Cutting planes from counting electrons and coupling spins: the valence electrons of MgN at 3.00 Å

MgN, with its nuclei 3.00 Å apart along z. We keep 7 electrons in 8 localized ROHF/cc-pVDZ orbitals of the doublet, and freeze the other 12. Filled in the mean field: 1 = s(N), 2 = s(Mg), 3 = px(N). Half filled: 4 = py(N). Empty: 5 = pz(N), 6 = py(Mg), 7 = px(Mg), 8 = pz(Mg).

H = Σ h_pq E_pq + ½ Σ (pq|rs)(E_pq E_rs − δ_qr E_ps), where E_pq = a_p†a_q + b_p†b_q, and a and b annihilate up and down electrons. Our bounds are for this finite model, defined by these rounded integrals, with h_pq = h_qp, (pq|rs) = (qp|rs) = (rs|pq) and all others zero. Repulsion integrals under 4 were replaced by their mean field. All energies are in millihartree.
h11 = −3779, h22 = −1512, h33 = −3253, h44 = −3298, h55 = −3262, h66 = −1174, h77 = −1178, h88 = −1299, h12 = −91, h15 = 54, h18 = 176, h25 = 444, h28 = −244, h37 = 147, h46 = 105, h58 = −23
(11|11) = 685, (11|22) = 197, (11|33) = 654, (11|44) = 666, (11|55) = 661, (11|66) = 159, (11|77) = 160, (11|88) = 189, (22|22) = 277, (22|33) = 193, (22|44) = 194, (22|55) = 207, (22|66) = 252, (22|77) = 251, (22|88) = 257, (33|33) = 672, (33|44) = 616, (33|55) = 612, (33|66) = 157, (33|77) = 160, (33|88) = 186, (44|44) = 698, (44|55) = 624, (44|66) = 159, (44|77) = 159, (44|88) = 187, (55|55) = 690, (55|66) = 166, (55|77) = 167, (55|88) = 195, (66|66) = 255, (66|77) = 226, (66|88) = 228, (77|77) = 255, (77|88) = 228, (88|88) = 257
(12|12) = 7, (13|13) = 134, (14|14) = 136, (15|15) = 133, (18|18) = 6, (25|25) = 30, (26|26) = 52, (27|27) = 52, (28|28) = 56, (34|34) = 34, (35|35) = 34, (37|37) = 4, (45|45) = 35, (56|56) = 4, (57|57) = 4, (58|58) = 4, (67|67) = 15, (68|68) = 15, (78|78) = 15
(11|12) = 10, (11|18) = −48, (11|25) = −106, (11|28) = 48, (11|37) = −39, (11|46) = −30, (11|58) = 17, (22|15) = −23, (22|25) = 17, (22|28) = 9, (33|12) = 10, (33|15) = −4, (33|18) = −45, (33|25) = −96, (33|28) = 47, (33|37) = −40, (33|46) = −27, (33|58) = 16, (44|12) = 10, (44|15) = −4, (44|18) = −46, (44|25) = −98, (44|28) = 47, (44|37) = −36, (44|46) = −32, (44|58) = 16, (55|12) = 11, (55|15) = −7, (55|18) = −46, (55|25) = −109, (55|28) = 47, (55|37) = −35, (55|46) = −27, (55|58) = 18, (66|15) = −16, (66|25) = 22, (66|37) = 4, (77|15) = −16, (77|25) = 21, (77|37) = 5, (88|12) = 4, (88|15) = −24, (88|18) = 4, (88|25) = 13
(12|15) = −29, (12|25) = −4, (12|28) = 6, (13|17) = −11, (13|27) = 7, (13|38) = −10, (13|78) = 6, (14|16) = −9, (14|26) = 7, (14|48) = −11, (14|68) = 6, (15|28) = −8, (15|58) = −11, (18|25) = 10, (18|37) = 4, (23|27) = 4, (23|35) = −8, (24|45) = −8, (25|28) = −11, (25|37) = 8, (25|46) = 6, (25|58) = −4, (26|56) = 14, (27|57) = 14, (28|58) = 8

How far can a lower bound on the energy E of the lowest doublet be raised by linear inequalities that can be derived by hand, with no new matrix conditions? The variational 2-RDM (two-electron reduced density matrix) lower bound, or bootstrap, is a semidefinite program. Its unknowns are the one- and two-body moments (expectation values), and it minimizes ⟨H⟩ under conditions that the true state meets. The moments that it finds, the minimizer, need not be those of any state. They can be taken real, and averaged over spin rotations and the changes of orbitals' signs that leave H unchanged. For an open shell, averaging over rotations makes the program smaller but the bound weaker. We start with the sum rules ⟨N⟩ = 7, ⟨E_pq N⟩ = 7⟨E_pq⟩ and ⟨S²⟩ = ¾, and with ⟨O†O⟩ ≥ 0 for every O that removes two electrons (the P condition), adds two (Q) or moves one (G). At each step we try several further conditions, and keep the cheapest that gains at least three quarters as much as the best.

For orbital 1, say, n1 = E11, m1 = 2 − n1, S1 is its spin, and z1 and s1 project on zero and single occupation. A configuration lists the number of electrons in each orbital. The upper bound comes from a trial state, here the lowest doublet eigenvector, at −12159.523. Its main configurations, with their weights rounded down, are 21111001 54.5%, 22111000 24.1%, 22110001 11.8%, 21112000 5.5%, 21110002 1.3%, 20111002 0.50%. Numbers are computed in floating point unless they are called proved. Proved bounds are rounded outwards. Unproved energies and gains can be off by 1 in their last digit, as we round them so that they add up. Working uses the printed numbers, an expectation value given without working uses the unrounded moments, and a 0 may be a small number rounded.

Step 1. P, Q and G give −12205.089, which leaves a gap of 45.566. We show a few of the moments, rounded, in units of 10⁻³. We mostly pick ones that differ a lot from the trial state's, or that a test below depends on.
moment | meaning | trial state | minimizer
m2 | holes in s(Mg) | 652 | 553
n8 | electrons in pz(Mg) | 710 | 271
z2 | s(Mg) empty | 15 | 48
S3·S5 | spin correlation of px(N) and pz(N) | 0 | 148
S4·S5 | spin correlation of py(N) and pz(N) | 11 | 160
E62² | a pair from s(Mg) to py(Mg) | −66 | −159
E82² | a pair from s(Mg) to pz(Mg) | −70 | −177
Against the trial state, the minimizer changes the terms of H that move no electrons by −37.93. Among the others, it saves most on moving a pair from s(Mg) to pz(Mg) (−5.98), then a pair from s(Mg) to py(Mg) (−4.81), then a pair from s(Mg) to px(Mg) (−4.64).

To find the numbered tests, we scan thousands of simple inequalities at the minimizer, and pick a few that it breaks, favouring short ones with a large estimated gain.

(1) The spin of s(Mg) can't pair fully with px(N), py(N) and pz(N) at once. They have spin j ≤ 3/2, and its product with a spin ½ is at least −(j + 1)/2. So S2·(S3 + S4 + S5) ≥ −(5/4) s2.
⟨(5/4) s2 + S2·S3 + S2·S4 + S2·S5⟩ = (5/4)(456) + (−304) + (−280) + (−237) = −251, which is impossible. The trial state gives 23.6.

(2) Let T = S3 + S4 + S5, the spin of px(N), py(N) and pz(N), and R = S − T. They must couple to spin ½, so T·S = ½(S² + T² − R²) is 0 if T² = 0, and otherwise has these ranges: T² = ¾, −¼ to ¾; T² = 2, −½ to 1; T² = 15/4, −¾ to 5/4. So 3 + T² − 5 T·S ≥ 0.
⟨T²⟩ = ⟨¾ s3 + ¾ s4 + ¾ s5 + 2 S3·S4 + 2 S3·S5 + 2 S4·S5⟩ = ¾(933) + ¾(953) + ¾(770) + 2(228) + 2(148) + 2(160) = 3064
⟨T·R⟩ = ⟨S1·S3 + S2·S3 + S3·S6 + S3·S7 + S3·S8 + S1·S4 + S2·S4 + S4·S6 + S4·S7 + S4·S8 + S1·S5 + S2·S5 + S5·S6 + S5·S7 + S5·S8⟩ = 1 + (−304) + (−66) + (−59) + (−107) + 1 + (−280) + (−109) + (−57) + (−107) + 1 + (−237) + (−82) + (−59) + (−128) = −1592
With T·S = T² + T·R, ⟨3 + T² − 5 T·S⟩ = ⟨3 − 4 T² − 5 T·R⟩ = 3000 − 4(3064) − 5(−1592) = −1296, which is impossible. The trial state gives 311. Mixing in 1296/1607 ≈ 81% of the trial state would repair it, so alone it can close at most that much of the gap.

(3) W = 3 S2·S4 + 2 S2·S3 vanishes unless s(Mg) has an unpaired electron. If only orbital 4 has one too, W ≥ −9/4, and if only 3 has, W ≥ −3/2. If both have, W is 5/4 in the quartet and −5/4 ± ½√7 in the doublets. So, rounding down, W ≥ −(21/8) s2.
⟨(21/8) s2 + 3 S2·S4 + 2 S2·S3⟩ = (21/8)(456) + 3(−280) + 2(−304) = −251, which is impossible. The trial state gives 320. So alone it can close at most 251/571 ≈ 44% of the gap.

A triangle inequality says that the probabilities of an occupation pattern on three spin orbitals and of its opposite have a nonnegative sum.
A condition's cost is its number of Lagrange multipliers: one for an equation or inequality, and r(r + 1)/2 for each spin block with r rows, which makes 6304 for P, Q and G. Its gain is the rise in the bound when we add it and solve again.
condition | cost | gain
(1) alone | 1 | 6.367
(2) alone | 1 | 17.089
(3) alone | 1 | 0.636
(2) for every choice of orbitals | 56 | 17.089
(3) for every choice of orbitals | 336 | 2.848
all triangle inequalities | 1120 | 0.216
We keep (2) alone, and the gap falls to 28.477.

Step 2.
moment | meaning | trial state | minimizer
n8 | electrons in pz(Mg) | 710 | 347
z1 | s(N) empty | 0 | 7
S2·S3 | spin correlation of s(Mg) and px(N) | −263 | −327
S3·S8 | spin correlation of px(N) and pz(Mg) | −267 | −74
E51² | a pair from s(N) to pz(N) | −11 | −46

(4) Let T = S3 + S4 + S5, the spin of px(N), py(N) and pz(N), and R = S − T. They must couple to spin ½, so T·S = ½(S² + T² − R²) is 0 if T² = 0, and otherwise has these ranges: T² = ¾, −¼ to ¾; T² = 2, −½ to 1; T² = 15/4, −¾ to 5/4. So 5 + T² − 7 T·S ≥ 0.
⟨T²⟩ = ⟨¾ s3 + ¾ s4 + ¾ s5 + 2 S3·S4 + 2 S3·S5 + 2 S4·S5⟩ = ¾(863) + ¾(895) + ¾(630) + 2(211) + 2(87) + 2(100) = 2587
⟨T·R⟩ = ⟨S1·S3 + S2·S3 + S3·S6 + S3·S7 + S3·S8 + S1·S4 + S2·S4 + S4·S6 + S4·S7 + S4·S8 + S1·S5 + S2·S5 + S5·S6 + S5·S7 + S5·S8⟩ = 2 + (−327) + (−28) + (−67) + (−74) + 1 + (−334) + (−92) + (−56) + (−92) + 0 + (−190) + (−22) + (−18) + (−173) = −1470
With T·S = T² + T·R, ⟨5 + T² − 7 T·S⟩ = ⟨5 − 6 T² − 7 T·R⟩ = 5000 − 6(2587) − 7(−1470) = −232, which is impossible. The trial state gives 189. So alone it can close at most 232/421 ≈ 55% of the gap.

(5) The spin of pz(Mg) can couple to s(N) only while that holds one electron, and S1·S8 is −¾ in a singlet and ¼ in a triplet. So S1·S8 ≥ −¾ s1.
⟨¾ s1 + S1·S8⟩ = ¾(3) + (−5) = −2.75, which is impossible. The trial state gives 3. So alone it can close at most 2.75/5.75 ≈ 48% of the gap.

(6) W = 3 S2·S3 + 2 S2·S4 vanishes unless s(Mg) has an unpaired electron. If only orbital 3 has one too, W ≥ −9/4, and if only 4 has, W ≥ −3/2. If both have, W is 5/4 in the quartet and −5/4 ± ½√7 in the doublets. So, rounding down, W ≥ −(21/8) s2.
⟨(21/8) s2 + 3 S2·S3 + 2 S2·S4⟩ = (21/8)(556) + 3(−327) + 2(−334) = −189.5, which is impossible. The trial state gives 321. So alone it can close at most 189.5/510.5 ≈ 37% of the gap.

condition | cost | gain
(4) alone | 1 | 2.010
(5) alone | 1 | 0.176
(6) alone | 1 | 0.221
(1) alone | 1 | 0.696
(4) for every choice of orbitals | 56 | 2.010
(5) for every choice of orbitals | 56 | 0.176
(6) for every choice of orbitals | 336 | 0.387
(3) for every choice of orbitals | 336 | 0.387
The last addition has cut the gain of (1) from 6.367 to 0.696. We keep (4) alone, and the gap falls to 26.467.

Step 3. The unit is now 10⁻⁴.
moment | meaning | trial state | minimizer
n8 | electrons in pz(Mg) | 7096 | 3087
z1 | s(N) empty | 5 | 74
S1·S8 | spin correlation of s(N) and pz(Mg) | −9 | −45
S3·S8 | spin correlation of px(N) and pz(Mg) | −2671 | −489
E51² | a pair from s(N) to pz(N) | −105 | −505

(7) W = S1·S8 − S1·S3 vanishes unless s(N) has an unpaired electron. If only orbital 8 has one too, W ≥ −¾, and if only 3 has, W ≥ −¼. If both have, W is 0 in the quartet and ±½√3 in the doublets. So, rounding down, W ≥ −⅞ s1.
⟨⅞ s1 + S1·S8 − S1·S3⟩ = ⅞(31) + (−45) − 20 ≈ −38, which is impossible. The trial state gives 37. So alone it can close at most 38/75 ≈ 51% of the gap.

condition | cost | gain
(7) alone | 1 | 0.206
(1) alone | 1 | 0.506
(7) for every choice of orbitals | 336 | 0.249
(6) for every choice of orbitals | 336 | 0.297
We keep (1) alone, and the gap falls to 25.961.

Step 4.
moment | meaning | trial state | minimizer
n8 | electrons in pz(Mg) | 7096 | 3183
z1 | s(N) empty | 5 | 76
S2·S8 | spin correlation of s(Mg) and pz(Mg) | 1360 | 569
S3·S8 | spin correlation of px(N) and pz(Mg) | −2671 | −640
E51² | a pair from s(N) to pz(N) | −105 | −541
Against the trial state, the minimizer changes the terms of H that move no electrons by −12.11. Among the others, it saves most on moving a pair from s(N) to pz(N) (−5.80), then a pair from s(Mg) to pz(Mg) (−4.84), then an electron from px(N) to px(Mg) (−4.51).

(8) W = S1·S8 − 3 S1·S3 vanishes unless s(N) has an unpaired electron. If only orbital 8 has one too, W ≥ −¾, and if only 3 has, W ≥ −¾. If both have, W is −½ in the quartet and ½ ± ½√13 in the doublets. So, rounding down, W ≥ −(11/8) s1.
⟨(11/8) s1 + S1·S8 − 3 S1·S3⟩ = (11/8)(37) + (−46) − 3(23) ≈ −64, which is impossible. The trial state gives 64. So alone it can close at most 64/128 ≈ 50% of the gap.

(9) While s(Mg) holds one electron, the other orbitals have spin 0 or 1, to make ½ in all. Then S2·S = ½(S² + S2² − (S − S2)²) is ¾ or −¼. So S2·S ≥ −¼ s2.
⟨S2·S⟩ = ⟨¾ s2 + S1·S2 + S2·S3 + S2·S4 + S2·S5 + S2·S6 + S2·S7 + S2·S8⟩ = ¾(5206) + (−6) + (−2596) + (−2713) + (−1198) + 182 + 260 + 569 = −1597.5
⟨¼ s2 + S2·S⟩ = ¼(5206) + (−1597.5) = −296, which is impossible. The trial state gives 24.6.

condition | cost | gain
(8) alone | 1 | 0.134
(9) alone | 1 | 0.261
(9) for every choice of orbitals | 8 | 2.056
(8) for every choice of orbitals | 336 | 0.187
(6) for every choice of orbitals | 336 | 0.114
(7) for every choice of orbitals | 336 | 0.224
all triangle inequalities | 1120 | 0.100
We keep (9) for every choice of orbitals, and the gap falls to 23.905.

Step 5.
moment | meaning | trial state | minimizer
n8 | electrons in pz(Mg) | 7096 | 3459
z1 | s(N) empty | 5 | 77
S1·S3 | spin correlation of s(N) and px(N) | −1 | 23
S3·S8 | spin correlation of px(N) and pz(Mg) | −2671 | −850
E51² | a pair from s(N) to pz(N) | −105 | −504

(10) The spin of px(N) can couple to s(N) only while that holds one electron. So S1·S3 ≤ ¼ s1.
⟨¼ s1 − S1·S3⟩ = ¼(41) − 23 = −12.75, which is impossible. The trial state gives 13.4. So alone it can close at most 12.75/26.15 ≈ 49% of the gap.

condition | cost | gain
(10) alone | 1 | 0.066
(10) for every choice of orbitals | 56 | 0.096
(7) for every choice of orbitals | 336 | 0.239
(8) for every choice of orbitals | 336 | 0.188
all triangle inequalities | 1120 | 0.142
We keep (7) for every choice of orbitals, and the gap falls to 23.666.

Erdahl's T1 condition is ⟨O†O + OO†⟩ ≥ 0 for any sum O of products of three annihilators. The three-body terms cancel. T2 is like T1, but for products of a creator followed by two annihilators. T2′ extends T2 by letting each of its two squares add its own single annihilators, on any of the same orbitals, to O.
These five additions cost 347, and close 48% of the gap. Leaving out each addition in turn would lose 0.000, 0.000, 0.000, 2.071 and 0.239. So (2), for one, could now be dropped. For comparison, P, Q and G would leave 40.941 with all of T1 at a cost of 15792, or 7.883 with all of T2′ at a cost of 164856. On top of all of T2′, our inequalities would still gain 2.239, so it doesn't imply them all.

For the member of the multiplet with Sz = S, which S₊ annihilates, instead of the average over rotations, P, Q and G alone would cost 18200 and leave an energy gap of 20.697.

For the conditions that we kept, the Lagrange multipliers write H as a constant plus terms with nonnegative expectation values (a sum-of-squares certificate, too long to print). Rounding them and the trial state, checking in exact arithmetic and rounding the result outwards proves −12183.190 ≤ E ≤ −12159.523.
Evaluating the certificate in the trial state shows where the remaining gap is, rounded so as to add up: 5.498 in P, 2.678 in Q, 14.389 in G, 0.662 in (9) for every choice of orbitals and 0.439 in (7) for every choice of orbitals. The other conditions have under 0.001 each.